Effective mass along ∇z from the ground state's density, in a hexagonal lattice with space group P6₃mc

In the infinite continuum, H = −∇² + (∇²√ρ)/√ρ has ground state √ρ, where

ρ = 1 + 0.25 C₁ + 0.2 C₂
C₁ = [sin x − sin y − sin(x − y)] sin z
C₂ = [cos x + cos y + cos(x − y)] sin 2z

The coordinates are the phases of the reciprocal basis vectors, in which ∇² = ∂x² + ∂x∂y + ∂y² + 0.25∂z². For small k along ∇z the lowest band is φ|k|². Bound φ = m/m*, which is also a mean-field condensate's superfluid fraction at this density.

Bounds are rounded outwards (lower ones down, upper ones up). Percentages come from the printed numbers.

For periodic u, the state √ρ exp(iκ(z + u)) has energy κ²J, where J = ⟨ρ|∇(z + u)|²⟩ is a mean over the cell. The best u is exact to order κ², so φ = min J/0.25. Subdividing the cell proves 0.17 ≤ ρ ≤ 1.83, so φ ≥ 0.17. By Cauchy–Schwarz, any conserved current also gives a lower bound. A uniform one gives φ ≥ 1/⟨1/ρ⟩ ≥ 0.90, and straight streamlines (Leggett) the mean of each line's harmonic mean, φ ≥ 0.91. At fixed z, ρ averages to 1, so no u(z) improves on φ ≤ 1.

Any u has a residual r = ∇·ρ∇(z + u), and correcting it would lower J by exactly ⟨r (−∇·ρ∇)⁻¹ r⟩. Replacing ρ there by its extremes puts the minimum between J − R/0.17 and J − R/1.83, where R = ⟨r (−∇²)⁻¹ r⟩. These 14 waves are needed, with −∇²f = tf:

wave | t | mean square
f₁ = [sin x − sin y − sin(x − y)] cos z | 1.25 | 3/4
f₂ = [cos x + cos y + cos(x − y)] cos 2z | 2 | 3/4
f₃ = sin 2z | 1 | 1/2
f₄ = [sin x − sin y − sin(x − y)] sin z | 1.25 | 3/4
f₅ = [cos x + cos y + cos(x − y)] sin 2z | 2 | 3/4
f₆ = [sin x − sin y − sin(x − y)] sin 3z | 3.25 | 3/4
f₇ = [cos(2x − y) + cos(x − 2y) + cos(x + y)] sin 2z | 4 | 3/4
f₈ = sin 4z | 4 | 1/2
f₉ = [sin 2x − sin 2y − sin(2x − 2y)] sin z | 4.25 | 3/4
f₁₀ = [cos 2x + cos 2y + cos(2x − 2y)] sin 2z | 5 | 3/4
f₁₁ = [cos x + cos y + cos(x − y)] sin 4z | 5 | 3/4
f₁₂ = [sin 2x − sin 2y − sin(2x − 2y)] sin 3z | 6.25 | 3/4
f₁₃ = [cos(2x − y) + cos(x − 2y) + cos(x + y)] sin 4z | 7 | 3/4
f₁₄ = [cos 2x + cos 2y + cos(2x − 2y)] sin 4z | 8 | 3/4

∇z·∇C₁ = 0.25 f₁ and ∇z·∇C₂ = 0.5 f₂. So u = 0 has r = 0.0625 f₁ + 0.1 f₂ and R = 0.0625²×(3/4)/1.25 + 0.1²×(3/4)/2 ≈ 0.006094, giving 0.856 ≤ φ ≤ 0.987, which gains nothing from below. Next vary u in f₁ and f₂.

−∇·(C₁∇f₁) = (3/8) f₃ − (1/2) f₅ + f₇ − (5/8) f₁₀
−∇·(C₂∇f₁) = −(1/8) f₄ − (5/8) f₆ + (7/16) f₉ + (11/16) f₁₂
−∇·(C₁∇f₂) = (1/2) f₄ − f₆ − (5/8) f₉ + (7/8) f₁₂
−∇·(C₂∇f₂) = (3/2) f₈ + (5/4) f₁₁ + (7/4) f₁₃ + f₁₄

With coefficients c₁ and c₂, J = 0.25 − 0.09375 c₁ − 0.15 c₂ + 0.9375 c₁² + 1.5 c₂². Near its minimum, u = 0.05 f₁ + 0.05 f₂ has J ≈ 0.24391 and
r = −0.0046875 f₃ − 0.005 f₄ + 0.00625 f₅ + 0.01875 f₆ − 0.0125 f₇ − 0.015 f₈ + 0.0034375 f₉ + 0.0078125 f₁₀ − 0.0125 f₁₁ − 0.0178125 f₁₂ − 0.0175 f₁₃ − 0.01 f₁₄.
Then R ≈ 0.000294 (its largest parts being 28% from f₆, 13% from f₁₂ and 11% from f₁₃), so 0.9687 ≤ φ ≤ 0.9750. The best u has the symmetry of ∇z·∇ρ, and all such waves up to a cutoff give:

symmetrized waves in u | J/0.25 ≤ | φ ≥ | φ ≤ | width/(1 − φ) | time
7 with t ≤ 2 | 0.9755 | 0.9693 | 0.9749 | 22% | 0.9 ms
17 with t ≤ 4.25 | 0.9749 | 0.9717 | 0.9746 | 11% | 0.9 ms
41 with t ≤ 9.25 | 0.97426 | 0.97401 | 0.97424 | 0.89% | 1 ms
92 with t ≤ 18 | 0.974206 | 0.974191 | 0.974205 | 0.054% | 2 ms
206 with t ≤ 32 | 0.97420208 | 0.97420140 | 0.97420202 | 0.0024% | 5 ms

So 1.02648113 ≤ m*/m ≤ 1.02648180. Second order in ρ − 1 gives 1 − 0.006094/0.25, which is provably too high, by about 5.5% of 1 − φ. Along ∇x, φ lies in [0.9722, 0.9723], so that direction is heavier.

Changing the modulation gives:

ρ | second order | certified φ
1 + 0.125 C₁ + 0.1 C₂ | 0.9939 | [0.9938, 0.9939]
1 + 0.2 C₂ | 0.9850 | [0.9845, 0.9846]
1 + 0.25 C₁ | 0.9906 | [0.9903, 0.9904]